Ground-state bootstrap of a Fermi–Pasta–Ulam–Tsingou chain with fixed ends

On the whole of ℝ², with ħ = 1, H = 0.125p_x² + 0.5p_y² + V and
  V = 0.25[x³ + (y − x)³ − y³] + 0.5[x⁴ + (y − x)⁴ + y⁴].
Bound the ground energy E₀ on both sides.

Bounds, including derived ones, are rounded outwards (lower ones down, upper ones up). Widths and growth factors come from the printed numbers, and keep two significant digits.

Expanded, V = x⁴ − 2x³y + 3x²y² − 2xy³ + y⁴ + 0.75x²y − 0.75xy². The partial derivatives of V are
  V_x = 4x³ − 6x²y + 6xy² − 2y³ + 1.5xy − 0.75y²
  V_y = −2x³ + 6x²y − 6xy² + 4y³ + 0.75x² − 1.5xy
Stationarity, ⟨[H, O]⟩ = 0, gives
  O = xp_x: ⟨p_x²⟩ = 16⟨x⁴⟩ − 24⟨x³y⟩ + 24⟨x²y²⟩ − 8⟨xy³⟩ + 6⟨x²y⟩ − 3⟨xy²⟩
  O = yp_y: ⟨p_y²⟩ = −2⟨x³y⟩ + 6⟨x²y²⟩ − 6⟨xy³⟩ + 4⟨y⁴⟩ + 0.75⟨x²y⟩ − 1.5⟨xy²⟩
  O = p_x: 4⟨x³⟩ − 6⟨x²y⟩ + 6⟨xy²⟩ − 2⟨y³⟩ + 1.5⟨xy⟩ − 0.75⟨y²⟩ = 0
  O = p_y: −2⟨x³⟩ + 6⟨x²y⟩ − 6⟨xy²⟩ + 4⟨y³⟩ + 0.75⟨x²⟩ − 1.5⟨xy⟩ = 0
So E₀ = ⟨ε⟩, with ε = 3x⁴ − 6x³y + 9x²y² − 6xy³ + 3y⁴ + 1.875x²y − 1.875xy².

Every state has ⟨O†O⟩ ≥ 0, and the ground state also has ⟨O†[H, O]⟩ ≥ 0, as O cannot lower its energy. For O = ∂_x + W, with a polynomial W, these are ⟨P⟩ ≥ 0 and ⟨N⟩ ≥ 0, where
  P = 4xV_x + W² − W_x, N = ½V_xx − 2WV_x + 0.125W_x² + 0.5W_y², and likewise in the other variables, with their own ⟨p²⟩ from above as the first term of P.

From below:
  O = ∂_x − 0.2 + 2.7x − 0.5y + 0.5x² + 0.2xy − 0.1y²: P₁ = 16.25x⁴ − 23.8x³y + 23.94x²y² − 8.04xy³ + 0.01y⁴ + 2.7x³ + 6.58x²y − 3.74xy² + 0.1y³ + 7.09x² − 2.78xy + 0.29y² − 2.08x − 2.66
  O = ∂_y − 0.5x + 1.4y + 0.2x² − 0.3xy: P₂ = 0.04x⁴ − 2.12x³y + 6.09x²y² − 6xy³ + 4y⁴ − 0.2x³ + 1.61x²y − 2.34xy² + 0.25x² − 1.4xy + 1.96y² + 0.3x − 1.4
  ε − 0.125P₁ − 0.5P₂ = 0.94875x⁴ − 1.965x³y + 2.9625x²y² − 1.995xy³ + 0.99875y⁴ − 0.2375x³ + 0.2475x²y − 0.2375xy² − 0.0125y³ − 1.01125x² + 1.0475xy − 1.01625y² + 0.11x + 1.0325
This equals 0.73 + vᵀGv, where the positive pivots of G's Gaussian elimination show that it is a sum of squares:
  v = (y², xy, x², y, x, 1), G = [0.99875, −0.9975, 0.927, −0.00625, −0.0944, −0.525; −0.9975, 1.1085, −0.9825, −0.02435, 0.113, 0.536; 0.927, −0.9825, 0.94875, 0.01075, −0.11875, −0.521; −0.00625, −0.02435, 0.01075, 0.03375, −0.01225, 0; −0.0944, 0.113, −0.11875, −0.01225, 0.03075, 0.055; −0.525, 0.536, −0.521, 0, 0.055, 0.3025], pivots ≈ 1.0, 0.11, 0.060, 0.025, 0.0087, 0.0074
Hence E₀ ≥ 0.73.

Give weight 1 to x and y and weight 2 to each momentum. Both conditions, for all O up to a total weight, and stationarity, for products of two such O, form a semidefinite program in the moments. Its least and greatest ⟨H⟩ bound E₀, and its duals are checked exactly. The width between the bounds is relative to the zero-point energy, E₀ − min V ≈ 0.985.

constraints | free moments | lower | upper | width | seconds
⟨V⟩ with position moments only | 14 | −0.0008 | none | — | 0.01
weight 2, without ⟨O†[H, O]⟩ ≥ 0 | 11 | 0.768 | none | — | 0.02
weight 2 (8 operators) | 15 | 0.768 | 1.349 | 0.59 | 0.03
weight 3 (16 operators) | 33 | 0.9818 | 1.012 | 0.031 | 0.08
weight 4 (30 operators) | 50 | 0.9839264 | 0.98412 | 2.0×10⁻⁴ | 0.4
weight 5 (50 operators) | 83 | 0.983935323 | 0.98393586 | 5.5×10⁻⁷ | 2
weight 6 (80 operators) | 113 | 0.983935345 | 0.983935348 | 3.0×10⁻⁹ | 10

Trial states give E₀ ≤ 1.057 (Hartree product) and E₀ ≤ 0.983935346 (44 oscillator states a variable). The bootstrap's upper bound passes the first at weight 3.

With constraints left out at weight 4, each bound's distance from the opposite end of the best interval, [0.983935345, 0.983935346], grows by the factor in brackets:

restriction | lower | upper
no product of two momenta | 0.983848 (×9.8) | 0.98423 (×1.6)
⟨O†O⟩ only without momenta | 0.751 (×26000) | 1.027 (×230)
⟨O†[H, O]⟩ ≥ 0 only to weight 3, stationarity kept | 0.9818 (×240) | 1.011 (×150)
no O of weight 4 acts on x | 0.98345 (×54) | 0.995 (×60)
no O of weight 4 acts on y | 0.9824 (×170) | 1.005 (×110)

The same constraints bound other means. The further columns are uncertified.

mean of | certified at weight 4 | a loose optimum at weight 2, without ⟨O†[H, O]⟩ ≥ 0 | Hartree product state
x | [0.05275, 0.05300] | 0.067 | 0.076
y | [0.02014, 0.02039] | 0.027 | 0.016
x² | [0.18069, 0.18089] | 0.20 | 0.15
y² | [0.30373, 0.30394] | 0.39 | 0.26
xy | [0.06943, 0.06960] | 0.070 | 0.0012
x⁴ | [0.09116, 0.09131] | 0.092 | 0.059
p_x² | [1.56713, 1.56771] | 1.37 | 1.80

The covariance of x and y is in [0.06834, 0.06854], so they are correlated. The variance of y is at least 0.303, so the dipole sum rule makes its polarizability at least 4 × 0.303² ≥ 0.367. The harmonic approximation min V + ½Σω, with min V ≈ −0.00073 and ω ≈ 0.182, 0.774, gives 0.47727, which is provably too low.